Bounds on the magnetization curve of the mixed-spin (1, 1/2) Heisenberg antiferromagnet on a modulated star lattice, J = (1/2, 3/4, 1, 1)

Spins 1 (A sites) and 1/2 (B sites) sit on an infinite star lattice with a periodic pattern of couplings. Its 2D cell has six sites (A1 to A4, B1, B2), and A4(−1,0) is A4 shifted by (−1,0) cells. Each cell's nine bonds form four symmetry classes:
class 1, J₁ = 1/2: A1–A3, A2–A4 (making dimers)
class 2, J₂ = 3/4: A1–B1, A2–B2, A3–B1, A4–B2 (making three-site paths)
class 3, J₃ = 1: A1–A2, A3–A4(−1,0) (making dimers)
class 4, J₄ = 1: B1–B2(0,−1) (making dimers)
H = Σ J Sᵢ·Sⱼ − h Σ Sᶻᵢ counts each bond once, with ħ = 1. Bound the ground-state energy per site e at every h ≥ 0, and the field h* at which all spins become polarized.

Decimal bounds and ranges are rounded outwards (lower ends down, upper ends up), the cone's coefficient of sin²θ up and its highest h down. Gaps come from the rounded bounds.

Let c₁, c₂, c₃, c₄ be the mean of ⟨S·S⟩ over each class, and m that of ⟨Sᶻ⟩, which by site letter is m = (2/3)m(A) + (1/3)m(B). Then e = (1/6)c₁ + (1/2)c₂ + (1/3)c₃ + (1/6)c₄ − hm. A piece with total spin T has Tᶻ ≤ T, so any rising line under its levels, plotted against T, is an operator inequality in Tᶻ. Averaged over the piece's symmetry copies, it holds for these means in any state. S₁, S₂, … are a piece's spins as listed, and a sum of spins shares its letter with its quantum number.

The bond A1–A3 has levels −2, −1, 1 at T = 0, 1, 2, so c₁ ≥ max[−2, 2m(A) − 2, 4m(A) − 3].
The bond B1–A1 has levels −1, 1/2 at T = 1/2, 3/2, so c₂ ≥ max[−1, (3/2)m(A) + (3/2)m(B) − 7/4].
The bond A1–A2 likewise gives c₃ ≥ max[−2, 2m(A) − 2, 4m(A) − 3].
The bond B1–B2(0,−1) has levels −3/4, 1/4 at T = 0, 1, so c₄ ≥ max[−3/4, 2m(B) − 3/4].
(a) On the triangle {B1, A1, A3}, T = S₁+S₂+S₃ gives S₁·S₂ + S₁·S₃ + S₂·S₃ = (1/2)T(T+1) − 19/8. Its lowest level for each T is −2, −1/2, 2 at T = 1/2, 3/2, 5/2, and Tᶻ averages to 2m(A) + m(B). So
  c₁ + 2c₂ ≥ max[−2, 3m(A) + (3/2)m(B) − 11/4, 5m(A) + (5/2)m(B) − 17/4].
(b) On the two-arm star {A1, B1, A2}, K = S₂+S₃ and T = S₁+K give S₁·K = (1/2)T(T+1) − (1/2)K(K+1) − 1. Its lowest level for each T is −5/2, −1, 3/2 at T = 1/2, 3/2, 5/2, and Tᶻ averages to 2m(A) + m(B). So
  c₂ + c₃ ≥ max[−5/2, 3m(A) + (3/2)m(B) − 13/4, 5m(A) + (5/2)m(B) − 19/4].
(c) On the tailed triangle {B1, B2(0,−1), A1, A3}, K = S₃+S₄, L = S₂+K and T = S₁+L give 4S₁·L + S₃·S₄ = 2T(T+1) − 2L(L+1) + (1/2)K(K+1) − 7/2. Its lowest level for each T is −5, −6, −6, 6 at T = 0, 1, 2, 3, and Tᶻ averages to 2m(A) + 2m(B). So
  c₁ + 8c₂ + 4c₄ ≥ max[−6, 24m(A) + 24m(B) − 30].
(d) On the tailed triangle {A1, A2, B1, A3}, K = S₃+S₄, L = S₂+K and T = S₁+L give 3S₁·L + 2S₃·S₄ = (3/2)T(T+1) − (3/2)L(L+1) + K(K+1) − 23/4. Its lowest level for each T is −19/2, −19/2, −2, 17/2 at T = 1/2, 3/2, 5/2, 7/2, and Tᶻ averages to 3m(A) + m(B). So
  3c₁ + 5c₂ + 3c₃ ≥ max[−19/2, (45/2)m(A) + (15/2)m(B) − 83/4, (63/2)m(A) + (21/2)m(B) − 113/4].

Minimizing e under these, with c₁ ≤ 1, c₂ ≤ 1/2, c₃ ≤ 1, c₄ ≤ 1/4, |m(A)| ≤ 1 and |m(B)| ≤ 1/2, gives a broken line:
h | optimal c₁, c₂, c₃, c₄ | optimal m(A), m(B) | e ≥
0 to 3/19 | −13/19, −11/38, −2, −3/4 | 0, 0 | −479/456
3/19 to 9/23 | −1/3, −1/2, −2, −5/12 | 0, 1/6 | −25/24 − (1/18)h
9/23 to 123/184 | −5/23, −31/46, −42/23, −9/92 | 2/23, 15/46 | −551/552 − (1/6)h
123/184 to 103/56 | −15/29, −71/116, −189/116, −17/116 | 43/232, 35/116 | −167/174 − (13/58)h
103/56 to 5/2 | 1/37, −39/74, −1, −67/148 | 1/2, 11/74 | −593/888 − (85/222)h
5/2 to 7/2 | 3/10, −2/5, −3/5, −3/20 | 3/5, 3/10 | −3/8 − (1/2)h
above 7/2 | 1, 1/2, 1, 1/4 | 1, 1/2 | 19/24 − (5/6)h
As e is concave in h, and its slope is at least −5/6, only the corners need proof, each by a positive combination of the inequalities. For example:
  h = 0: e = (23/114)c₃ + (1/38)c₄ + (2/57)(c₁ + 8c₂ + 4c₄) + (5/114)(3c₁ + 5c₂ + 3c₃) ≥ −23/57 − 3/152 − 4/19 − 5/12 = −479/456
  h = 123/184: e = (3/23)(c₃ − 2m(A)) + (3/46)(c₄ − 2m(B)) + (17/552)(2c₂ + 2c₃ − 6m(A) − 3m(B)) + (7/276)(c₁ + 8c₂ + 4c₄) + (13/276)(3c₁ + 5c₂ + 3c₃) ≥ −6/23 − 9/184 − 221/1104 − 7/46 − 247/552 = −1225/1104
  h = 7/2: e = (1/6)(c₃ − 4m(A)) + (1/6)(c₄ − 2m(B)) + (1/12)(2c₁ + 4c₂ − 10m(A) − 5m(B)) + (1/12)(2c₂ + 2c₃ − 10m(A) − 5m(B)) ≥ −1/2 − 1/8 − 17/24 − 19/24 = −17/8

Trial states give upper bounds. In the cone state the spins have azimuth 0° at A1, 180° at A2, 135° at A3, 315° at A4, 255° at B1, 75° at B2 in every cell, and one polar angle θ. So e ≤ −0.5877 sin²θ + (19/24) cos²θ − (5/6)h cos θ, which is least at cos θ ≈ 0.3021 h, up to 1.
State 1 has each class-3 bond at its lowest level with T = Tᶻ = 0, and the other spins up: c₁ = 0, c₂ = 0, c₃ = −2, c₄ = 1/4 and m = 1/6, so e ≤ −5/8 − (1/6)h.
State 2 has each class-3 bond at its lowest level with T = Tᶻ = 1, and the other spins up: c₁ = 1/4, c₂ = 1/4, c₃ = −1, c₄ = 1/4 and m = 1/2, so e ≤ −1/8 − (1/2)h.
State 3 has all spins up: c₁ = 1, c₂ = 1/2, c₃ = 1, c₄ = 1/4 and m = 5/6, so e ≤ 19/24 − (5/6)h.

The pieces are added one at a time below. Gaps are relative to 0.625, the size of the trial energy at h = 0. The last column is what the inequalities allow once e is at most the trial energy, before that is rounded.
h | e ≥ from bonds | with (a) | with (b) | with (c) | with (d) | e ≤ | gap | m over its saturated value
0 | −1.625 | −1.292 | −1.209 | −1.153 | −1.051 | −0.625 (state 1) | 68% | ≤ 0.48
0.5 | −1.625 | −1.292 | −1.209 | −1.167 | −1.082 | −0.708 (state 1) | 60% | ≤ 0.55
1 | −1.625 | −1.292 | −1.292 | −1.233 | −1.184 | −0.791 (state 1) | 63% | ≤ 0.64
1.5 | −1.709 | −1.375 | −1.375 | −1.316 | −1.296 | −0.875 (state 1) | 67% | ≤ 0.75
2 | −1.792 | −1.500 | −1.459 | −1.434 | −1.434 | −1.125 (state 2) | 49% | 0.04 to 0.80
2.5 | −1.959 | −1.667 | −1.625 | −1.625 | −1.625 | −1.375 (state 2) | 40% | 0.17 to 0.90
3 | −2.125 | −1.917 | −1.875 | −1.875 | −1.875 | −1.720 (cone) | 25% | 0.36 to 0.98

Above h = 7/2 the lower bound equals the polarized state's energy, so h* ≤ 7/2. The cone is lower than that state up to h = 3.310. Small tilts εu, with u = −1, 1, 1, −1, 0, 0 on A1, A2, A3, A4, B1, B2, do better. As Σ(uᵢ − uⱼ)² is 8, 4, 8 and 0 by class, they change a cell's energy by ε²/2 times hΣSᵢuᵢ² − ΣJSᵢSⱼ(uᵢ − uⱼ)² = 4h − 27/2, which is negative for h < 27/8. So 3.375 ≤ h* ≤ 3.500.